Choosing N-representability conditions beyond P, Q and G: 8 electrons in 7 orbitals of malonaldehyde enol with its C4–O5 bond stretched to 1.80 Å

Malonaldehyde enol (C₃H₄O₂, SMILES O=C/C=C\O, with its heavy atoms numbered from the left), with its C4–O5 bond stretched from 1.33 to 1.80 Å. Bond lengths in Å: C3–C4 1.34. We keep 8 electrons in 7 delocalized RHF/6-31G orbitals, named by their main parts, and freeze the other 30. Filled in the mean field: 1 = σ(C3–C4), 2 = σ(C4–O5), 3 = p(O5) + π(C3–C4), 4 = p(O5) − π(C3–C4). Empty: 5 = π*(C3–C4), 6 = σ*(C4–O5), 7 = σ*(C3–C4).

H = Σ h_pq E_pq + ½ Σ (pq|rs)(E_pq E_rs − δ_qr E_ps), where E_pq = a_p†a_q + b_p†b_q, and a and b annihilate up and down electrons. Our bounds are for this finite model, defined by these rounded integrals, with h_pq = h_qp, (pq|rs) = (qp|rs) = (rs|pq) and all others zero. Repulsion integrals under 15 were replaced by their mean field. All energies are in millihartree.
h11 = −3839, h22 = −3604, h33 = −3236, h44 = −2913, h55 = −2735, h66 = −3246, h77 = −2497, h12 = −32, h16 = −65, h17 = 170, h26 = 81, h27 = −21, h34 = −134, h35 = 58, h45 = −249, h67 = 16
(11|11) = 719, (11|22) = 376, (11|33) = 294, (11|44) = 448, (11|55) = 509, (11|66) = 448, (11|77) = 658, (22|22) = 591, (22|33) = 509, (22|44) = 345, (22|55) = 342, (22|66) = 560, (22|77) = 361, (33|33) = 585, (33|44) = 332, (33|55) = 283, (33|66) = 472, (33|77) = 282, (44|44) = 388, (44|55) = 415, (44|66) = 372, (44|77) = 442, (55|55) = 496, (55|66) = 402, (55|77) = 521, (66|66) = 597, (66|77) = 434, (77|77) = 662
(12|12) = 45, (14|14) = 49, (15|15) = 28, (16|16) = 39, (17|17) = 130, (23|23) = 31, (26|26) = 176, (27|27) = 24, (34|34) = 116, (35|35) = 32, (36|36) = 19, (45|45) = 115, (47|47) = 21, (56|56) = 23, (57|57) = 39, (67|67) = 32
(11|12) = −75, (11|17) = −19, (11|26) = 116, (11|34) = −97, (11|35) = −27, (11|67) = −35, (22|12) = 57, (22|16) = 17, (22|17) = −49, (22|26) = −79, (22|34) = 89, (22|45) = 76, (22|67) = 20, (33|12) = 49, (33|17) = −27, (33|26) = −134, (33|34) = 155, (33|35) = 23, (33|45) = 60, (44|12) = −24, (44|26) = 28, (44|34) = −31, (55|12) = −35, (55|26) = 95, (55|34) = −84, (55|35) = −26, (66|12) = 44, (66|16) = 40, (66|17) = −78, (66|27) = 20, (66|34) = 48, (66|35) = −29, (66|45) = 93, (77|12) = −74, (77|26) = 118, (77|34) = −98, (77|35) = −22, (77|67) = −20
(12|16) = 24, (12|17) = −21, (12|26) = −31, (12|34) = 40, (12|45) = 27, (13|14) = −24, (13|57) = 19, (14|56) = 16, (14|57) = −39, (15|47) = −22, (16|17) = −31, (16|26) = 34, (16|35) = −16, (16|45) = 25, (17|26) = −26, (17|27) = −40, (17|35) = 41, (17|45) = −91, (17|67) = −22, (23|46) = −15, (26|27) = 18, (26|34) = −109, (26|35) = −42, (27|35) = −16, (27|45) = 33, (27|67) = 23, (34|35) = 24, (34|45) = 28, (35|45) = −47, (45|67) = 24

How cheaply can we bound the energy E of the lowest singlet to within 1? The variational 2-RDM (two-electron reduced density matrix) lower bound, or bootstrap, is a semidefinite program. Its unknowns are the one- and two-body moments (expectation values), and it minimizes ⟨H⟩ under conditions that the true state meets. The moments that it finds, the minimizer, need not be those of any state. They can be taken real, and averaged over spin rotations and the changes of orbitals' signs that leave H unchanged. We start with the sum rules ⟨N⟩ = 8, ⟨E_pq N⟩ = 8⟨E_pq⟩ and ⟨S²⟩ = 0, and with ⟨O†O⟩ ≥ 0 for every O that removes two electrons (the P condition), adds two (Q) or moves one (G). At each step we try further conditions, going on to larger ones, up to a limit, if none gains much. We shortlist them by their results, and from that list keep the cheapest that meets the target, or else the cheapest that gains at least nine tenths as much as the best.

For orbital 1, say, α1 = a1†a1, β1 = b1†b1, α1′ = 1 − α1, n1 = E11, m1 = 2 − n1, S1 is its spin, and z1, s1 and d1 project on zero, single and double occupation. A configuration lists the number of electrons in each orbital. The upper bound comes from a truncated configuration-interaction (CI) trial state, here multireference CISD (up to two electrons moved from 2222000, 2022020 or 2220200), at −16257.21. Its main configurations, with their weights rounded down, are 2222000 92.5%, 2022020 2.5%, 2220200 2.1%, 1221101 0.53%, 2211200 0.52%, 2112110 0.39%. We build several such states with the help of full CI, which is affordable here, and pick one with a small error. Full CI also guides the search, by showing how much is left to gain. Numbers are computed in floating point unless they are called proved. Proved bounds are rounded outwards. Unproved energies and gains can be off by 1 in their last digit, as we round them so that they add up. Working uses the printed numbers, an expectation value given without working uses the unrounded moments, and a 0 may be a small number rounded.

Step 1. P, Q and G give −16264.54, which leaves a gap of 7.33. We show a few of the moments, rounded, in units of 10⁻⁴. We mostly pick ones that differ a lot from the trial state's, or that a test below depends on.
moment | meaning | trial state | minimizer
d6 | σ*(C4–O5) doubly occupied | 291 | 324
m1n6 | holes in σ(C3–C4) times electrons in σ*(C4–O5) | 67 | 248
m2n6 | holes in σ(C4–O5) times electrons in σ*(C4–O5) | 1173 | 1249
n5n6 | electrons in π*(C3–C4) times electrons in σ*(C4–O5) | 99 | 356
S2·S5 | spin correlation of σ(C4–O5) and π*(C3–C4) | −1 | −44
S5·S6 | spin correlation of π*(C3–C4) and σ*(C4–O5) | −1 | 40
E52E63 | electrons from σ(C4–O5) to π*(C3–C4) and from orbital 3 to σ*(C4–O5) | −628 | −975
Against the trial state, the minimizer changes the terms of H that move no electrons by +13.6. Among the others, it saves most on moving two electrons from σ(C4–O5) and orbital 3 to π*(C3–C4) and σ*(C4–O5) (−2.6), then a pair from σ(C3–C4) to σ*(C3–C4) (−2.5), then a pair from σ(C3–C4) to σ*(C4–O5) (−2.1).
With K = n5 + n6 + n7 electrons excited, ⟨K(K − 1)⟩/⟨K⟩ would be 1 for double excitations alone. It is 1.07 in the trial state and 1.58 in the minimizer, whose excitations come in larger bunches.

Erdahl's T1 condition is ⟨O†O + OO†⟩ ≥ 0 for any sum O of products of three annihilators. The three-body terms cancel. T2 is like T1, but for products of a creator followed by two annihilators. The negative eigenvalues of the whole T1 matrix, over spin orbitals, add up to −1566 in those units, with most weight on products of the orbitals 157 (8%), 167 (6%), 147 (6%) and 256 (5%). Those of T2 add up to −8542, led by 6†26 (3%), 5†26 (3%), 4†26 (2%) and 6†56 (2%).

To find the numbered tests, we scan thousands of simple inequalities at the minimizer, and pick a few that it breaks, favouring short ones with a large estimated gain. For contrast, we sometimes add one that it meets.

(1) Let T = S2 + S5 + S7, the spin of σ(C4–O5), π*(C3–C4) and σ*(C3–C4), and X = s5 − s2 − s7. If just 5 is singly occupied, X = 1 and a spin is left over, so T² ≥ ¾. Otherwise X ≤ 0. So T² ≥ ¾X.
⟨T² − ¾X⟩ = ⟨(3/2) s2 + (3/2) s7 + 2 S2·S5 + 2 S2·S7 + 2 S5·S7⟩ = (3/2)(99) + (3/2)(76) + 2(−44) + 2(−7) + 2(−43) = 74.5, so it holds. The trial state gives 186.

(2) The spin of π*(C3–C4) can couple to σ*(C4–O5) only while that holds one electron, and S5·S6 is −¾ in a singlet and ¼ in a triplet. So S5·S6 ≤ ¼ s6.
⟨¼ s6 − S5·S6⟩ = ¼(63) − 40 = −24.25, which is impossible. The trial state gives 18.3. Mixing in 24.25/42.55 ≈ 57% of the trial state would repair it, so alone it can close at most that much of the gap.

(3) X = α1′ + α2′ − α6 takes integer values, so X(X − 1) ≥ 0.
⟨½X(X − 1)⟩ = ⟨α6 + α1′α2′ − α1′α6 − α2′α6⟩ = 356 + 27 − 62 − 330 = −9, which is impossible. The trial state gives 2.7. So alone it can close at most 9/11.7 ≈ 77% of the gap.

T2′ extends T2 by letting each of its two squares add its own single annihilators, on any of the same orbitals, to O. Three sets in braces give the orbitals for each of O's three factors. We can ask that a few orbitals have a positive reduced density matrix, with only the electron numbers and spins that the other orbitals can complete. Its higher moments are new unknowns, shared with any other condition on those orbitals. Occupation probabilities are only the diagonal of a density matrix: each pattern of up and down electrons on the orbitals gets a nonnegative probability.
A condition's cost is its number of Lagrange multipliers: one for an equation or inequality, and r(r + 1)/2 for each spin block with r rows, which makes 3724 for P, Q and G. Its least eigenvalue is that of its matrix at the current minimizer, in the moments' units, with a row for each distinct product of operators. Its gain is the rise in the bound when we add it and solve again. A density matrix has a row for each allowed state. Higher moments are chosen to make the least eigenvalue as large as possible, even where kept conditions share them.
To search for good orbitals for a type of condition, we estimate the gains of many choices, solve with up to three of the most promising, and list the best. Other candidates may just take the orbitals of a numbered test. In all we solve with 20 conditions, and list 10.
condition | cost | least eigenvalue | gain
(2) alone | 1 | – | 0.05
(3) alone | 1 | – | 0.04
occupation probabilities of {2,5,6} | 36 | −0.23 | 0.01
(2) for every choice of orbitals | 42 | – | 0.05
density matrix of {3,4,5} | 105 | −0.80 | 0.16
density matrix of {1,2,6} | 105 | −1.1 | 0.11
density matrices of all pairs | 315 | −12 | 0.06
T2 on {1,2,6,7}†{7}{1,2,6,7} | 484 | −22 | 0.48
T1 on {1,7}{1,2,5,6}{1,2,5,7} | 510 | −22 | 0.92
T2′ on {1,2}†{1,2}{1,6,7} | 520 | −18 | 0.29
We keep T1 on {1,7}{1,2,5,6}{1,2,5,7}, and the gap falls to 6.41.

Step 2.
moment | meaning | trial state | minimizer
d6 | σ*(C4–O5) doubly occupied | 291 | 323
z3 | orbital 3 empty | 9 | 29
n5n6 | electrons in π*(C3–C4) times electrons in σ*(C4–O5) | 99 | 284
S5·S6 | spin correlation of π*(C3–C4) and σ*(C4–O5) | −1 | 38
E52E63 | electrons from σ(C4–O5) to π*(C3–C4) and from orbital 3 to σ*(C4–O5) | −628 | −918
⟨K(K − 1)⟩/⟨K⟩ is 1.48, against 1.07 in the trial state.

The negative eigenvalues of T1 add up to −1200, led by 147 (9%), 157 (7%), 457 (6%) and 256 (6%). Those of T2 add up to −6628, led by 6†26 (3%), 5†26 (2%), 4†45 (2%) and 5†47 (2%).

(4) This tests the amplitude for moving two electrons from orbitals 3 and 4 to π*(C3–C4) with the T2 operators u = b3†a3a5 and v = b5†a3a4, writing (u,v) for ⟨u†v + vu†⟩.
(u,u) = ⟨α3β3′α5 + α3′β3α5′⟩ = ⟨α3′ − α3′β3′ − α3′α5 + β3′α5⟩ = 99 − 29 − 99 + 50 = 21
(v,v) = ⟨α3α4β5′ + α3′α4′β5⟩ = ⟨1 − α3′ − α4′ − β5 + α3′α4′ + α3′β5 + α4′β5⟩ = 10000 − 99 − 324 − 404 + 17 + 50 + 276 = 9516
(u,v) = ⟨−a5†b5†b3a4⟩ = −558
For O = 17u + v, (O,O) = 289(21) + 9516 + 34(−558) = −3387, which is impossible. The trial state gives 241.

(5) W = S2·S6 − S5·S6 vanishes unless σ*(C4–O5) has an unpaired electron. If only orbital 2 has one too, W ≥ −¾, and if only 5 has, W ≥ −¼. If both have, W is 0 in the quartet and ±½√3 in the doublets. So, rounding down, W ≥ −⅞ s6.
⟨⅞ s6 + S2·S6 − S5·S6⟩ = ⅞(71) + (−47) − 38 ≈ −22.9, which is impossible. The trial state gives 23. So alone it can close at most 22.9/45.9 ≈ 50% of the gap.

Braces limit O to some orbitals. Doublet or quartet limits O to that spin.
We solve with 34 conditions, and list 12. From a long list like this one we also drop some at random, but never the best of all.
condition | cost | least eigenvalue | gain
(5) alone | 1 | – | 0.03
(4) with any coefficients | 3 | −12 | 0.09
T2 on {3,5}†{3}{4,5} | 46 | −12 | 0.14
density matrix of {3,4,5} | 105 | −1.2 | 0.25
density matrix of {2,5,6} | 105 | −3.2 | 0.06
T1 on {1,2}{3,4}{6,7} | 172 | −22 | 0.34
T2 on {1,2}†{1,2}{6,7} | 172 | −7.7 | 0.20
density matrices of {2,5,6}, {3,4,5} and {5,6,7} | 315 | −3.2 | 0.32
quartet T2 on {1,2,6,7}†{1,4,5,6,7}{2,4,5,6,7} | 1830 | −19 | 1.37
T1 on {1,2,7}{2,4,5,6}{1,4,5,6,7} | 2020 | −31 | 1.28
T1 on {1,2,3,4,6,7} | 2695 | −26 | 1.24
T2′ on {1,2,6,7} | 2928 | −28 | 0.95
We keep quartet T2 on {1,2,6,7}†{1,4,5,6,7}{2,4,5,6,7}, and the gap falls to 5.04.

Step 3.
moment | meaning | trial state | minimizer
m2n6 | holes in σ(C4–O5) times electrons in σ*(C4–O5) | 1173 | 1248
m4n6 | holes in orbital 4 times electrons in σ*(C4–O5) | 44 | 194
n5n6 | electrons in π*(C3–C4) times electrons in σ*(C4–O5) | 99 | 293
E43 | an electron from orbital 3 to orbital 4 | 198 | 204
E62E53 | electrons from σ(C4–O5) to σ*(C4–O5) and from orbital 3 to π*(C3–C4) | 1203 | 1458
⟨K(K − 1)⟩/⟨K⟩ is 1.46, against 1.07 in the trial state.

The negative eigenvalues of T1 add up to −833, led by 457 (9%), 455 (6%), 266 (6%) and 147 (6%). Those of T2 add up to −4712, led by 5†26 (4%), 6†45 (3%), 2†45 (3%) and 4†45 (2%).

(6) This tests the amplitude for moving two electrons from σ(C3–C4) and π*(C3–C4) to orbital 3 and σ*(C4–O5) with the T2 operators u = b5†a2a6, v = b2†a2a5, w = b3†a1a2 and x = b6†a4a6.
(u,u) = ⟨α2β5′α6 + α2′β5α6′⟩ = ⟨α6 + α2′β5 − α2′α6 − β5α6⟩ = 362 + 42 − 326 − 69 = 9
(v,v) = ⟨α2β2′α5 + α2′β2α5′⟩ = ⟨α2′ − α2′β2′ − α2′α5 + β2′α5⟩ = 333 − 283 − 57 + 42 = 35
(w,w) = ⟨α1α2β3′ + α1′α2′β3⟩ = ⟨β3′ + α1′α2′ − α1′β3′ − α2′β3′⟩ = 96 + 10 − 19 − 21 = 66
(x,x) = ⟨α4α6β6′ + α4′α6′β6⟩ = ⟨α6 − α4′α6 + α4′β6 − α6β6⟩ = 362 − 56 + 41 − 314 = 33
(u,v) = ⟨−a5†b5†b2a6⟩ = −20
(u,w) = ⟨a6†b3†b5a1⟩ = −27
(u,x) = ⟨−a2†b6†b5a4⟩ = 15
(v,w) = ⟨a5†b3†b2a1⟩ = −3
(v,x) = 0
(w,x) = 0
For O = 3u + v + w − x, (O,O) = 9(9) + 35 + 66 + 33 + 6(−20) + 6(−27) − 6(15) + 2(−3) − 2(0) − 2(0) = −163, which is impossible. The trial state gives 181. So alone it can close at most 163/344 ≈ 47% of the gap.

We solve with 15 conditions, and list 10.
condition | cost | least eigenvalue | gain
(6) alone | 1 | – | 0.02
(6) with any coefficients | 10 | −13 | 0.03
density matrices of all pairs | 315 | 0.26 | 0.00
density matrix of {1,2,6,7} | 902 | −0.45 | 0.72
T1 on {2,7}{1,2,4,6}{1,2,3,4,6} | 1082 | −10 | 0.22
density matrices of {1,2,6,7} and {2,3,4,5} | 1804 | −0.55 | 0.90
T1 on {1,2,7}{2,4,5,6}{1,4,5,6,7} | 2020 | −24 | 0.45
T2′ on {2,3,4,5,6}†{5,6}{2,3,4} | 2950 | −22 | 0.13
all of T1 | 6958 | −42 | 2.05
T2′ on {2,3,4,5,6}†{5,6}{1,2,3,4,5,6} | 7363 | −60 | 0.39
We keep all of T1, and the gap falls to 2.99.

Step 4.
moment | meaning | trial state | minimizer
n5 | electrons in π*(C3–C4) | 705 | 765
m4n6 | holes in orbital 4 times electrons in σ*(C4–O5) | 44 | 108
n5n6 | electrons in π*(C3–C4) times electrons in σ*(C4–O5) | 99 | 174
E51E74 | electrons from σ(C3–C4) to π*(C3–C4) and from orbital 4 to σ*(C3–C4) | −93 | 36
E62E53 | electrons from σ(C4–O5) to σ*(C4–O5) and from orbital 3 to π*(C3–C4) | 1203 | 1394
Against the trial state, the minimizer changes the terms of H that move no electrons by +7.39. Among the others, it saves most on moving two electrons from σ(C4–O5) and orbital 3 to π*(C3–C4) and σ*(C4–O5) (−1.60), then two electrons from σ(C3–C4) and orbital 4 to π*(C3–C4) and σ*(C3–C4) (−1.13), then an electron from σ(C4–O5) to σ*(C4–O5) (−1.00).

The negative eigenvalues of T2 add up to −658, led by 4†45 (4%), 3†26 (4%), 2†26 (3%) and 5†45 (3%).

We solve with 7 conditions, and list 5.
condition | cost | least eigenvalue | gain
density matrix of {1,2,6,7} | 902 | −0.12 | 0.23
density matrices of {1,2,6,7} and {3,4,5,6} | 1804 | −0.12 | 0.26
T2′ on {1,2,3,4,5,6}†{1,2,6}{3,6,7} | 7962 | −2.6 | 0.01
T2 on {1,2,3,4,5,6,7}†{1,2,6}{1,3,5,6,7} | 20223 | −5.3 | 0.14
T2 on {1,2,3,4,5,6}†{1,4,5,6,7}{1,2,3,4,5,6,7} | 43845 | −12 | 0.85
We keep T2 on {1,2,3,4,5,6}†{1,4,5,6,7}{1,2,3,4,5,6,7}, and the gap falls to 2.14.

We stop here, as the conditions have grown too costly.

These four additions cost 53143, and fall short of the target. Leaving out each addition in turn would lose 0.00, 0.00, 0.16 and 0.85. For comparison, P, Q and G would leave 3.06 with all of T1 at a cost of 6958, or 0.89 with all of T2′ at a cost of 74781.

For the conditions that we kept, the Lagrange multipliers write H as a constant plus terms with nonnegative expectation values (a sum-of-squares certificate, too long to print). Rounding them and the trial state, checking in exact arithmetic and rounding the result outwards proves −16259.36 ≤ E ≤ −16257.21.
Evaluating the certificate in the trial state shows where the remaining gap is, rounded so as to add up: 0.09 in P, 0.13 in Q, 0.95 in G, 0.20 in all of T1 and 0.77 in T2 on {1,2,3,4,5,6}†{1,4,5,6,7}{1,2,3,4,5,6,7}. The other conditions have under 0.01 each. Full CI gives −16257.89, so 0.68 of the gap is the trial state's own error.